Casimir bounds for Cr₄ as a square with coupled diagonals

All 4 sites are Cr³⁺ (s = 3/2). H = Σ J Sᵢ·Sⱼ over 6 bonds (model values, cm⁻¹):
J = 12 on 1–3, 2–4
J = 10 on 1–2, 1–4, 2–3, 3–4
Bound E₀, the lowest of its 256 energies, by splitting H into solvable pieces.

Bounds are rounded outwards (lower ones down, upper ones up). Gaps come from the printed bounds.

If H is a sum of pieces, E₀ is at least the sum of their lowest eigenvalues. S(A) sums the spins on the sites A, so S(A)² = Σ s(s+1) + 2Σ Sᵢ·Sⱼ. Two such spins of sizes a and b, coupled to c (written a ⊗ b → c), have S(A)·S(B) = [c(c+1) − a(a+1) − b(b+1)]/2. Images are under the 8 symmetries generated by (2 4) and (1 2)(3 4).

Minimizing each bond, E₀ ≥ −4×10×(3/2)×(3/2 + 1) − 2×12×(3/2)×(3/2 + 1) = −240. That would need S₁·S(2,3,4) = −3×3.75 = −11.25, below its minimum −8.25.

A star is a site with some of its neighbours. A linear program shares the couplings among stars:
  4 S₁·S(2,3,4) ≥ −4×(3/2)×(9/2 + 1) = −33; likewise S₂·S(1,3,4), S₃·S(1,2,4) and S₄·S(1,2,3)
  S₁·S(2,3) ≥ −(3/2)×(3 + 1) = −6 [8 images]
Pairs in several pieces get their full J: 2×4 + 2×1 = 10 on 1–2; 2×4 + 4×1 = 12 on 1–3 (and pairs equivalent by symmetry). So E₀ ≥ −4×33 − 8×6 = −180. No weights do better: ⟨Sᵢ·Sⱼ⟩ = −2.25 on 1–2, 1–4, 2–3, 3–4; −3.75 on 1–3, 2–4 obeys all such inequalities at this energy. But it makes S(1,2,3,4)² = 15 + 2×(−4×2.25 − 2×3.75) = −18, below its minimum 0.

Adding triangles and tetrahedra:
  5 S(1,2,3,4)² ≥ 0
  2 S₁·S₃ ≥ −2×(3/2)×(3/2 + 1) = −7.5; likewise S₂·S₄
Pairs in several pieces get their full J: 10 + 2 = 12 on 1–3 (and pairs equivalent by symmetry). Subtract the squares' s(s+1) terms, 20×3.75 = 75. So E₀ ≥ −2×7.5 − 75 = −90.

Any state's mean energy bounds E₀ from above. A collinear state with 2, 3 down frustrates 1–4, 2–3 and gives −2×27 − 2×22.5 + 2×22.5 = −54. In a coupled state Sᵢ acts as gᵢS(A) (projection theorem), with g = 1 at first. Joining A to B adds the energy K times the product S(A)·S(B), where K = Σ J gᵢgⱼ over the bonds between them:
  S₂ with S₄, 3/2 ⊗ 3/2 → 0: product (0 − 3.75 − 3.75)/2 = −3.75, K = 12, energy −45.
  S₁ with S₃, 3/2 ⊗ 3/2 → 0: product (0 − 3.75 − 3.75)/2 = −3.75, K = 12, energy −45.
So E₀ ≤ −2×45 = −90, with S = 0.

method | certified E₀ | relative gap to −90.000
6 bonds | ≥ −240.000 | 167%
+ 16 stars | ≥ −180.000 | 100%
+ 5 triangles and tetrahedra | ≥ −90.000 | 0
SDP, ⟨O†O⟩ ≥ 0 for O linear in the spins (2 moments, <0.1 s) | ≥ −90.0001 | <0.001%
SDP, O quadratic (8 moments, <0.1 s) | ≥ −90.0001 | <0.001%
collinear | ≤ −54.000 | 40%
coupled | ≤ −90.000 | 0

The bounds meet: E₀ = −90 cm⁻¹ exactly, and the coupled state minimizes every piece of the last split at once.